Moment hierarchy for the spin-1/2 XY model on the PtS net

Spins 1/2 with Pauli matrices X, Y, Z sit on the infinite PtS net (square-planar and tetrahedral sites). Its 3D cell has four sites (A1, A2, B1, B2), and B1(0,1,0) is B1 shifted by (0,1,0) cells. Each cell's eight bonds are equivalent, with J = 1: A1–B1, A1–B1(0,1,0), A1–B2, A1–B2(0,1,0), A2–B1, A2–B1(1,0,0), A2–B2(0,0,−1), A2–B2(1,0,−1).
H = Σ J (XᵢXⱼ + YᵢYⱼ) counts each bond once. Bound the ground-state energy per site, e.

Bounds and proved ranges are rounded outwards (lower ends down, upper ends up). Gaps and percentages come from the printed numbers.

Let t be the mean of ⟨XX + YY⟩ over the bonds. Then e = 2t. Averaged over spin rotations about z, a bond has ⟨XX⟩ = ⟨YY⟩ = t/2. Squares give a first bound. Products are symmetrized, so that anticommuting strings cancel, and a string outside H is bounded by ±1.
Call A1 site 0 and B1, B2, B1(0,1,0), B2(0,1,0) sites 1 to 4, with T₁ = X₀X₁+X₀X₂+X₀X₃+X₀X₄+Y₀Y₁+Y₀Y₂+Y₀Y₃+Y₀Y₄. For V = 6.3 + T₁,
  0 ≤ V² = 39.69 + 12.6 T₁ + T₁².
On average T₁ = 4t and T₁² ≤ 40, so 50.4 t ≥ −79.69.
Multiplying by 0.03968 gives e ≥ −3.1621 + R, with the remainder R = 0.00013 t (rounded away from zero). Since t ≥ −2, R ≥ −0.00026. So e ≥ −3.1624.

Any state bounds e from above. These repeat a unit along the given cell vectors, perhaps with commuting or disjoint gates on top, so that interval arithmetic can evaluate them on the infinite lattice.
optimized unit | repeated by | e ≤
four unentangled spins | (1,0,0) (0,1,0) (0,0,1) | −2 + 10⁻⁶
four spins with 8 commuting gates exp(−iθSᶻSᶻ), one a bond, in local axes | (1,0,0) (0,1,0) (0,0,1) | −2.1581
one 16-site cluster | (1,0,1) (1,0,−1) (0,2,0) | −2.1093
one 16-site cluster joined by four 4-site gates | (1,1,0) (1,−1,1) (1,−1,−1) | −2.1726

The matrix ⟨P†Q⟩ over any list of operators is positive semidefinite in every state. A ground state averaged over symmetries keeps its energy, so entries can be equated under translations and 16 point operations, and many vanish or coincide by spin symmetries and time reversal. Optimizing over the remaining entries, or moments, is a semidefinite program, whose dual certificate is verified in interval arithmetic. Lists are centred on A1 and B1, with 1 included, and reach is the sum of an operator's sites' distances from the centre, in bonds. For example, with A1, B1, B2, B1(0,1,0) as sites 0 to 3, the matrix's real part includes
P \ Q | X₀ | X₁ | X₂ | iZ₀Y₂ | iZ₀Y₃
X₀ | 1 | (1/2)t | (1/2)t | (1/2)t | (1/2)t
X₁ | (1/2)t | 1 | ⟨X₁X₂⟩ | 0 | 0
X₂ | (1/2)t | ⟨X₁X₂⟩ | 1 | −⟨Z₀Z₂⟩ | 0
iZ₀Y₂ | (1/2)t | 0 | −⟨Z₀Z₂⟩ | 1 | ⟨Y₂Y₃⟩
iZ₀Y₃ | (1/2)t | 0 | 0 | ⟨Y₂Y₃⟩ | 1

rung | operators added (how many at each centre) | moments | e ≥ | relative gap to −2.1726 | seconds
1 | X, Y, Z to reach 1 (15+15); H's own bond strings to reach 1 (8+8) | 12 | −2.8285 | 30% | <0.1
2 | X, Y, Z to reach 3 (117+117); H's own bond strings to reach 3 (32+32) | 174 | −2.8285 | 30% | <0.1
3 | other Pauli strings on bonds to reach 3 (112+112) | 360 | −2.2786 | 4.9% | 0.3
4 | products of spins two steps apart to reach 2 (144+144) | 842 | −2.2504 | 3.6% | 1
5 | three-spin products to reach 2 (162+162) | 1048 | −2.2428 | 3.2% | 2
6 | X, Y, Z to reach 4 (243+243); H's own bond strings to reach 5 (88+88); other Pauli strings on bonds to reach 5 (308+308); three-spin products to reach 3 (486+486) | 4445 | −2.2154 | 2.0% | 33
Three-spin products live on connected triples.

Starting from rung 5's −2.2428, each group of operators is either dropped or extended by one shell, and the extensions' gains were used to choose rung 6:
operators | e ≥ if dropped | next reach (how many) | moments | e ≥ if extended
X, Y, Z | −2.2739 | 4 (243+243) | 2016 | −2.2292
H's own bond strings | −2.2430 | 5 (88+88) | 1474 | −2.2426
other Pauli strings on bonds | −2.2609 | 5 (308+308) | 2188 | −2.2276
products of spins two steps apart | −2.2598 | not run | – | –
three-spin products | −2.2504 | 3 (486+486) | 1620 | −2.2380
Dropping X, Y, Z costs most, 0.0311 or 44% of that rung's gap. Of the extensions that were run, that of other Pauli strings on bonds gains most, 0.0152 or 22% of that rung's gap.

Rung 6 raises the −3.1624 worked out above to −2.2154, with a separate certificate that isn't printed. So −2.2154 ≤ e ≤ −2.1726, which is 0.1726 to 0.2154 below the unentangled state's −2. Quantum Monte Carlo on 1024 sites at temperature 1/10 gives an uncertified −2.1844 ± 0.0005, 72% of the way from the lower bound to the upper. Minimizing and maximizing a mean under rung 5 and e ≤ −2.1726 bounds it too.
symmetry-averaged mean | rung 6, uncertified | proved range
XX on A1–A1(0,1,0) (2 steps) | 0.475 | 0.352 to 0.576
XX on A1–A2 (2 steps) | 0.457 | 0.356 to 0.520
XX on A1–B1(1,0,0) (3 steps) | −0.444 | −0.543 to −0.267
XX on A1–B1(0,0,1) (3 steps) | −0.448 | −0.557 to −0.267
XX on A1–A1(1,0,0) (4 steps) | 0.439 | 0.144 to 0.649